Weighted clusters for the spin-1/2 Heisenberg model in a field on the doubled CdSO₄ net, J = (1, 1, 1), h = 1.5

Spins 1/2 sit on the infinite doubled CdSO₄ net (two copies, or layers, joined site by site). Its 3D cell has four sites (A1 to A4), and A1(1,0,0) is A1 shifted by (1,0,0) cells. Each cell's ten bonds form three symmetry classes:
class 1, J₁ = 1: A1–A1(1,0,0), A2–A2(0,1,0), A3–A3(0,1,0), A4–A4(1,0,0) (in a layer, making chains)
class 2, J₂ = 1: A1–A2, A1–A2(0,0,1), A3–A4, A3–A4(0,0,−1) (in a layer, making chains)
class 3, J₃ = 1: A1–A4, A2–A3 (rungs, making dimers)
H = Σ J Sᵢ·Sⱼ − h Σ Sᶻᵢ counts each bond once, with h = 1.5 and ħ = 1. Bound the ground-state energy per site, e.

Bounds are rounded outwards (lower ones down, upper ones up). Unless stated otherwise, gaps and percentages come from the printed numbers.

Let c₁, c₂, c₃ be the means of ⟨S·S⟩ over each class and m that of ⟨Sᶻ⟩ over the sites. Then e = c₁ + c₂ + 0.5 c₃ − 1.5 m. Let each bond take the field 0.3 |J| from each end. One bond splits by its total Sᶻ, with levels −0.75, 0.25, −0.05, 0.55. Term by term, e ≥ −(5/2) × 0.75 = −1.8750.

Any state bounds e from above. These repeat a unit along the given cell vectors, perhaps with commuting or disjoint gates on top, so that interval arithmetic can evaluate them on the infinite lattice.
optimized unit | repeated by | e ≤
eight unentangled spins | (1,1,0) (1,−1,0) (0,0,1) | −0.7375 + 10⁻⁶
eight spins with 20 commuting gates exp(−iθSᶻSᶻ), one a bond, in local axes | (1,1,0) (1,−1,0) (0,0,1) | −0.8502
one 16-site cluster | (2,0,0) (1,1,1) (0,2,0) | −0.8135
one 16-site cluster joined by four 4-site gates | (2,0,0) (1,1,1) (0,2,0) | −0.8503

For Anderson's cluster bound, spread one cell's total couplings, 4 for c₁, 4 for c₂, 2 for c₃ and −6 for m, over the matching terms in a cluster, to make an operator W. Averaged over its symmetry copies, ⟨W⟩ = 4e in the ground state, so e ≥ λ/4 for its lowest eigenvalue λ. The weights can be tuned, and other terms added with weights that cancel over equivalent places, since neither changes that average. These are five of 38 clusters tried with tuned weights, each the best trade-off of bound and simplicity in its size range, except IV, picked as a weaker contrast:
I, A1 with its five neighbours and one further site: A1, A1(−1,0,0), A1(1,0,0), A2, A2(0,0,1), A4, A4(−1,0,0)
II, a class-1 bond with seven of its eight neighbours: A1, A1(1,0,0), A4, A4(1,0,0), A1(−1,0,0), A2, A2(0,0,1), A2(1,0,0), A2(1,0,1)
III, a class-1 bond with its eight neighbours and two further sites: A1, A1(1,0,0), A4, A4(1,0,0), A1(−1,0,0), A2, A2(0,0,1), A1(2,0,0), A2(1,0,0), A2(1,0,1), A3, A3(0,0,1)
IV, a hexagon with six of its 18 neighbours: A1, A2, A1(0,0,−1), A1(1,0,−1), A2(1,0,0), A1(1,0,0), A3, A3(1,0,0), A4, A4(1,0,0), A4(0,0,−1), A4(1,0,−1)
V, a class-1 bond with its eight neighbours and four further sites: A1, A1(1,0,0), A4, A4(1,0,0), A1(−1,0,0), A1(2,0,0), A2, A2(1,0,0), A2(0,0,1), A2(1,0,1), A3, A3(1,0,0), A3(0,0,1), A3(1,0,1)

The table has certified lower bounds on e, with the number of free weights in brackets. The gap is from a row's best bound to the best trial state's energy, relative to that energy's magnitude, 0.8503.
cluster | sites | bonds by class | equal weights | tuned weights | added pair terms | added three-site terms | gap | seconds
I | 7 | 3+2+2 | −1.2817 | −0.9645 (8) | −0.9554 (20) | −0.9533 (54) | 12% | 0.9
II | 9 | 3+4+2 | −1.1764 | −0.9585 (10) | −0.9451 (32) | −0.9383 (122) | 10% | 4
III | 12 | 4+6+4 | −1.1211 | −0.9415 (15) | −0.9182 (63) | not run | 8.0% | 6
IV | 12 | 4+8+6 | −1.0913 | −1.0577 (2) | −1.0517 (4) | −1.0502 (8) | 24% | 2
V | 14 | 4+8+6 | −1.0774 | −0.9361 (8) | −0.9149 (34) | not run | 7.6% | 13
On V, tuned weights close 62% of the gap from −1.0774 and added pair terms 9.3%. The 9 sites of II beat the 12 of IV by 0.1119.

Number the sites of V from 1 to 14. Each row's terms share its weight evenly.
for | terms | equal weight | mean in a ground state of that W | tuned weight
c₁ | 1–2 | 1 | −0.241 | 1.9
c₁ | 1–5, 2–6 | 2 | −0.505 | 1.71
c₁ | 3–4 | 1 | −0.464 | 0.39
c₂ | 1–7, 1–9, 2–8, 2–10 | 2 | −0.270 | 3.27
c₂ | 3–11, 3–13, 4–12, 4–14 | 2 | −0.303 | 0.73
c₃ | 1–3, 2–4 | 2/3 | −0.157 | 1.84
c₃ | 7–11, 8–12, 9–13, 10–14 | 4/3 | −0.043 | 0.16
m | 1, 2 | −6/7 | −0.090 | −3.49
m | 3, 4 | −6/7 | 0.017 | −0.98
m | 5, 6 | −6/7 | 0.248 | −0.44
m | 7, 8, 9, 10 | −12/7 | 0.373 | −0.86
m | 11, 12, 13, 14 | −12/7 | 0.290 | −0.23
Equal weights let m be −0.090 on site 1 but 0.373 on the equivalent site 7. Tuning gives these two terms the weights −1.7 and −0.22, and both means become 0.108 in a mixture of the tuned W's lowest states. For total Sᶻ = −1, 0, 1, 2, 3, W's lowest levels are −3.6116, −3.7043, −3.7445, −3.7438, −3.6984, and no other sector goes below the least of them. With these rounded weights, interval Cholesky factorization proves W ≥ −3.7445, so e ≥ −0.9362. The table's −0.9361 comes from a separate certificate, with the weights tuned to seven decimals.

That optimum still tells apart operators that the lattice makes equivalent. Added terms equalize the sets (a), (b) and (c) in turn, each the best of up to four tried, using five of the 26 further free weights.
set | added terms | mean just before its turn | weight
(a) | SˣSˣ + SʸSʸ on 1–12, 1–14, 2–11, 2–13 | −0.169 | 1.15
(a) | SˣSˣ + SʸSʸ on 3–8, 3–10, 4–7, 4–9 | −0.208 | −0.64
(a) | SˣSˣ + SʸSʸ on 5–11, 5–13, 6–12, 6–14 | −0.234 | −0.51
(b) | SˣSˣ + SʸSʸ on 1–8, 1–10, 2–7, 2–9 | 0.191 | −0.63
(b) | SˣSˣ + SʸSʸ on 3–12, 3–14, 4–11, 4–13 | 0.212 | 0.19
(b) | SˣSˣ + SʸSʸ on 5–7, 5–9, 6–8, 6–10 | 0.217 | 0.44
(c) | Sᶻ₇Sᶻ₉, Sᶻ₈Sᶻ₁₀ | 0.026 | 0.09
(c) | Sᶻ₁₁Sᶻ₁₃, Sᶻ₁₂Sᶻ₁₄ | −0.010 | −0.09
The twelve earlier weights are now 1.97, 1.86, 0.17, 3.66, 0.34, 1.86, 0.14, −3.86, −0.62, −0.43, −0.96, −0.13. With this rounding, W ≥ −3.6967, so e ≥ −0.9242, a gain of 0.012. With unrounded weights, the three steps bring 82%, 15% and 3% of the gain. The table's −0.9149 comes from a separate certificate, with all 34 free weights tuned to seven decimals.

The best lower bound is the table's entry for V with added pair terms, whose certificate isn't printed. So −0.9149 ≤ e ≤ −0.8503, which is 0.1128 to 0.1774 below the unentangled state's −0.7375. Diagonalizing 16 sites with periods (1,1,0) (1,−1,1) (1,−1,−1) gives an uncertified −0.8988.
uncertified mean | optimum of cluster V | best trial state | difference × coefficient in e
c₁ | −0.3050 | −0.2623 | 0.0427
c₂ | −0.3065 | −0.2636 | 0.0429
c₃ | −0.2881 | −0.2837 | 0.0022
m | 0.1062 | 0.1217 | −0.0233
The last column adds up to 0.0645, which differs from cluster V's gap of 0.0646 owing to rounding.

Retuning cluster III, without added terms, at other values of h gives these bounds, beside its uncertified means:
h | e ≥ | c₁ | c₂ | c₃ | m
0 | −0.8642 | −0.35 | −0.35 | −0.33 | 0.00
0.5 | −0.8723 | −0.35 | −0.34 | −0.33 | 0.03
1 | −0.8979 | −0.33 | −0.33 | −0.32 | 0.07
2 | −1.0072 | −0.28 | −0.28 | −0.26 | 0.16
2.5 | −1.0924 | −0.25 | −0.25 | −0.23 | 0.19
3.5 | −1.3304 | −0.14 | −0.14 | −0.13 | 0.28
Used as a trial state at another h, the original ground state has energy e + (−m)(h − 1.5), which can't be below that row's bound. Since e ≤ −0.8503, h = 3.5 gives m ≤ (−1.3304 + 0.8503)/(−2) ≤ 0.241 and h = 0 gives m ≥ (−0.8642 + 0.8503)/1.5 ≥ −0.010.